Which solvable potential comes closest to a potential that changes its power in five dimensions?

In the continuum in five dimensions, H = −∇² + V(r) (ħ = 1, mass ½), with V(r) = 0.5r²/√(1 + r²). With n radial nodes, bound the levels (n = 0, ℓ = 0), (n = 0, ℓ = 1), (n = 1, ℓ = 0) and (n = 1, ℓ = 1) by pointwise comparison with solvable potentials. Errors, in brackets, are relative to the kinetic energy.

Bounds are rounded outwards (lower ones down, upper ones up). Errors and the gap come from the printed numbers.

Let U be V plus the centrifugal term. If U − W ≥ c everywhere, min–max puts each level above c plus W's level, and U − W ≤ c puts it below. Each c is proved in interval arithmetic, for rounded parameters. Only some of the forms tried are listed. On each side the last is the best, leaving aside any that barely improves on a simpler one. Errors are measured from the middle of the node count's interval.

For n = 0, ℓ = 0, U = 0.5r²/√(1 + r²) + 2/r², and a validated node count gives 2.0307 < E < 2.0308, with a kinetic energy near 0.727.
- The Coulomb form, W = s(s − 1)/r² − b/r, has the level −b²/(2n + 2s)². With s = 2 and b = 3.26: W = 2/r² − 3.26/r and U − W ≥ 2.4645, tightest at r ≈ 2.5. Adding −(3.26/4)² ≈ −0.6642 gives E ≥ 1.800 (32%).
- The Pöschl–Teller form, W = α²s(s − 1)/sinh²(αr) − α²b(b + 1) sech²(αr), has the level −α²(b − s − 2n)² if b > s + 2n. With α = 0.21, s = 1.89 and b = 7.97: W = 0.07418061/sinh²(0.21r) − 3.15274869 sech²(0.21r) and U − W ≥ 3.6475, tightest at r ≈ 1.6 and 3.6. Adding −(0.21·6.08)² ≈ −1.6302 gives E ≥ 2.017 (1.9%).
- From below, the search found no gain from moving s away from 2 in the Coulomb form.
- The oscillator form, W = s(s − 1)/r² + b²r², has the level b(4n + 2s + 1). With s = 2 and b = 0.302: W = 2/r² + 0.091204r² and U − W ≤ 0.6039, tightest at r ≈ 2.9. Adding 0.302·5 ≈ 1.5100 gives E ≤ 2.114 (11%).
- The trigonometric Rosen–Morse form, W = s(s − 1)α²/sin²(αr) − bα cot(αr), has the level −b²/(2n + 2s)² + α²(n + s)² inside a wall at π/α. With α = 0.38, s = 2.58 and b = 3.46: W = 0.58863216/sin²(0.38r) − 1.3148 cot(0.38r) and U − W ≤ 1.5458, tightest at r ≈ 1.6 and 3.7. Adding 0.9804² − (3.46/5.16)² ≈ 0.5116 gives E ≤ 2.058 (3.7%).
- From above, the search found no gain from moving s away from 2 in the oscillator form.
The gap is 5.6%. This is how far the two best curves lie from U:
r | 1.1 | 1.8 | 2.7 | 3.8 | 5
probability inside r | 2% | 15% | 50% | 85% | 98%
Pöschl–Teller, below | 0.0370 | 0.0033 | 0.0078 | 0.0011 | 0.0625
trigonometric Rosen–Morse, above | 0.0980 | 0.0033 | 0.0135 | 0.0004 | 0.1209

For n = 0, ℓ = 1, U = 0.5r²/√(1 + r²) + 6/r², and a validated node count gives 2.60551 < E < 2.60552, with a kinetic energy near 0.912.
- Coulomb, with s = 3 and b = 5.48: W = 6/r² − 5.48/r and U − W ≥ 3.2392, tightest at r ≈ 3.2. Adding −(5.48/6)² ≈ −0.8342 gives E ≥ 2.405 (22%).
- Pöschl–Teller, with α = 0.16, s = 2.83 and b = 12: W = 0.13257984/sinh²(0.16r) − 3.9936 sech²(0.16r) and U − W ≥ 4.75047, tightest at r ≈ 2.3 and 4.4. Adding −(0.16·9.17)² ≈ −2.15268 gives E ≥ 2.5977 (0.86%).
- Oscillator, with s = 3 and b = 0.267: W = 6/r² + 0.071289r² and U − W ≤ 0.8105, tightest at r ≈ 3.6. Adding 0.267·7 ≈ 1.8690 gives E ≤ 2.680 (8.2%).
- Trigonometric Rosen–Morse, with α = 0.3, s = 3.76 and b = 5.5: W = 0.933984/sin²(0.3r) − 1.65 cot(0.3r) and U − W ≤ 1.883, tightest at r ≈ 2.3 and 4.3. Adding 1.128² − (5.5/7.52)² ≈ 0.7375 gives E ≤ 2.621 (1.7%).

For n = 1, ℓ = 0, U = 0.5r²/√(1 + r²) + 2/r², and a validated node count gives 3.0083 < E < 3.0084, with a kinetic energy near 1.04.
- Coulomb, with s = 2 and b = 5.47: W = 2/r² − 5.47/r and U − W ≥ 3.236, tightest at r ≈ 3.2. Adding −(5.47/6)² ≈ −0.831 gives E ≥ 2.40 (58%).
- Pöschl–Teller, with α = 0.16, s = 1.86 and b = 12.5: W = 0.04094976/sinh²(0.16r) − 4.32 sech²(0.16r) and U − W ≥ 4.8932, tightest at r ≈ 1.5 and 5.2. Adding −(0.16·8.64)² ≈ −1.9110 gives E ≥ 2.982 (2.5%).
- Oscillator, with s = 2 and b = 0.244: W = 2/r² + 0.059536r² and U − W ≤ 0.994, tightest at r ≈ 4.3. Adding 0.244·9 ≈ 2.196 gives E ≤ 3.19 (17%).
- Trigonometric Rosen–Morse, with α = 0.31, s = 2.81 and b = 4.84: W = 0.48877421/sin²(0.31r) − 1.5004 cot(0.31r) and U − W ≤ 2.0758, tightest at r ≈ 1.6 and 5.2. Adding 1.1811² − (4.84/7.62)² ≈ 0.9916 gives E ≤ 3.068 (5.7%).

For n = 1, ℓ = 1, U = 0.5r²/√(1 + r²) + 6/r², and a validated node count gives 3.4868 < E < 3.4869, with a kinetic energy near 1.20.
- Coulomb, with s = 3 and b = 8.05: W = 6/r² − 8.05/r and U − W ≥ 3.952, tightest at r ≈ 4.0. Adding −(8.05/8)² ≈ −1.013 gives E ≥ 2.93 (46%).
- Pöschl–Teller, with α = 0.13, s = 2.8 and b = 16.9: W = 0.085176/sinh²(0.13r) − 5.112419 sech²(0.13r) and U − W ≥ 5.9432, tightest at r ≈ 2.1. Adding −(0.13·12.1)² ≈ −2.4743 gives E ≥ 3.468 (1.6%).
- Oscillator, with s = 3 and b = 0.227: W = 6/r² + 0.051529r² and U − W ≤ 1.164, tightest at r ≈ 4.9. Adding 0.227·11 ≈ 2.497 gives E ≤ 3.67 (15%).
- Trigonometric Rosen–Morse, with α = 0.25, s = 4.07 and b = 7.58: W = 0.78093125/sin²(0.25r) − 1.895 cot(0.25r) and U − W ≤ 2.4755, tightest at r ≈ 2.2 and 6.0. Adding 1.2675² − (7.58/10.14)² ≈ 1.0477 gives E ≤ 3.524 (3.1%).

By these comparisons, the step from (n = 0, ℓ = 1) up to (n = 1, ℓ = 0) is between 0.36 and 0.48, which proves their order.